Stark shift of N,N-dimethylhydroxylamine at 100 kV/cm

Treat N,N-dimethylhydroxylamine (SMILES CN(C)O), with the dihedral (lone pair)–N–O–H near 0°, as a rigid rotor with principal axes a, b and c, ignoring nuclear spin and any torsion or inversion (whose tunnelling can average away a component of a real dipole). Its calculated dipole (B3LYP/def2-SVPD) is 0.66 D along the b axis and 0.66 D along the c axis. With no angular momentum about the field, a state is a function of the field's direction n = (x, y, z) in the frame (a, b, c). In GHz, with its rounded rotational constants, a coupling of 0.5034 per D·kV/cm and L = −i n×∇ on the unit sphere,

H = 9.228 L_x² + 8.942 L_y² + 5.124 L_z² − 33.2y − 33.2z.

Bound its lowest eigenvalue E, and how well 100 kV/cm orients the dipole. All claims are about this model, not about experiment.

Bounds, including derived ones and any figure marked "at least", are rounded outwards (lower ones down, upper ones up), and the field term's minimum is rounded down. Gaps and percentages come from the printed bounds.

The field term alone gives E ≥ −46.9519. To use the kinetic energy, take Barta's bound E ≥ min Hψ/ψ with ψ = exp(k·n). The linear part of this local energy is (14.352k_y − 33.2)y + (18.17k_z − 33.2)z, when k_x = 0, and the rest is −9.228(n×k)_x² − 8.942(n×k)_y² − 5.124(n×k)_z². Cancelling the linear part, with k ≈ (0, 2.31, 1.83), proves E ≥ −80.2, worse than before. The better choice k = (0, 1.014, 0.91) has

Hψ/ψ ≈ −18.647y − 16.665z − 12.673x² − 7.642y² + 17.03yz − 9.488z².

Add 17.17(x² + y² + z² − 1), which is zero, and complete the squares:

4.497x² + 9.528(y + 0.8937z − 0.9785)² + 0.07226(z − 0.008143)² − 26.293.

Done in exact fractions, this gives E ≥ −26.30.

From above, k = (0, 1.26, 1.1) has |⟨n⟩| = coth 2|k| − 1/(2|k|) = 0.703553, with |k| = 1.67260, and energy (0.703553/1.67260)(7.176·1.26² + 9.085·1.1² − 33.2·1.26 − 33.2·1.1). Hence E ≤ −23.54.

For a convergent ladder, keep the spherical harmonics up to J, and within the rest replace the field term by its minimum, about −46.9519. That lowers H and leaves only shell J + 1 coupled; higher shells lie above 5.124(J + 2)(J + 3) − 46.9519. At J = 0 the coupled levels solve E = −33.2²/[3(−32.60 − E)] − 33.2²/[3(−28.78 − E)], the rest of shell 1 lies at −32.89, and the bound is the least of all these.

J | lower | Ritz (upper) | gap/|E| | time
0 | −47 | 0 | 198% | 4 ms
1 | −29.2 | −20.2 | 38% | 4 ms
2 | −23.86 | −23.43 | 1.8% | 5 ms
3 | −23.6850 | −23.6751 | 0.042% | 7 ms
4 | −23.68236 | −23.68224 | 0.00051% | 6 ms
5 | −23.682337 | −23.682335 | 8.4×10⁻⁶% | 8 ms

So the exponentials miss E by 11% from below and 0.60% from above, and the ladder passes them at J = 2 and J = 3. Second-order perturbation theory, −(33.2²/14.352 + 33.2²/18.17)/3 = −45.8, is too low by at least 22. Harmonic libration about the field, with quanta 25.70 and 29.44, gives half their sum less 46.9519, or −19.38, too high by at least 4.3. Taken alone, the dipole along b gives [−15.207, −15.206] and the dipole along c gives [−13.508, −13.507]; their sum is too low by at least 5.0.

E is concave in the field, and its slope against the relative field is −√(33.2² + 33.2²)⟨cos⟩, for the angle between dipole and field. At 99 and 101 kV/cm it is at least −23.35233 and −24.01307, against at most −23.68233 midway. So (−23.35233 + 23.68233)/0.01 ≤ √(33.2² + 33.2²)⟨cos⟩ ≤ (−23.68233 + 24.01307)/0.01, and for N,N-dimethylhydroxylamine ⟨cos⟩ lies in [0.7028, 0.7045]. The last Ritz state has ⟨n⟩ = (0, 0.532, 0.463), uncertified, for a dipole along (0, 0.707, 0.707). The next eigenvalue of this H, 14.066 above E without a field, lies in [1.692990, 1.693005] by the last row's matrices, which is 25.3753 to 25.3754 above it.

Gaps and ratios use the printed bounds unless stated. Intermediate decimals and uncertified values are each rounded from full precision. The comparisons with E use the table's best bounds, which are tighter than the worked exponentials'.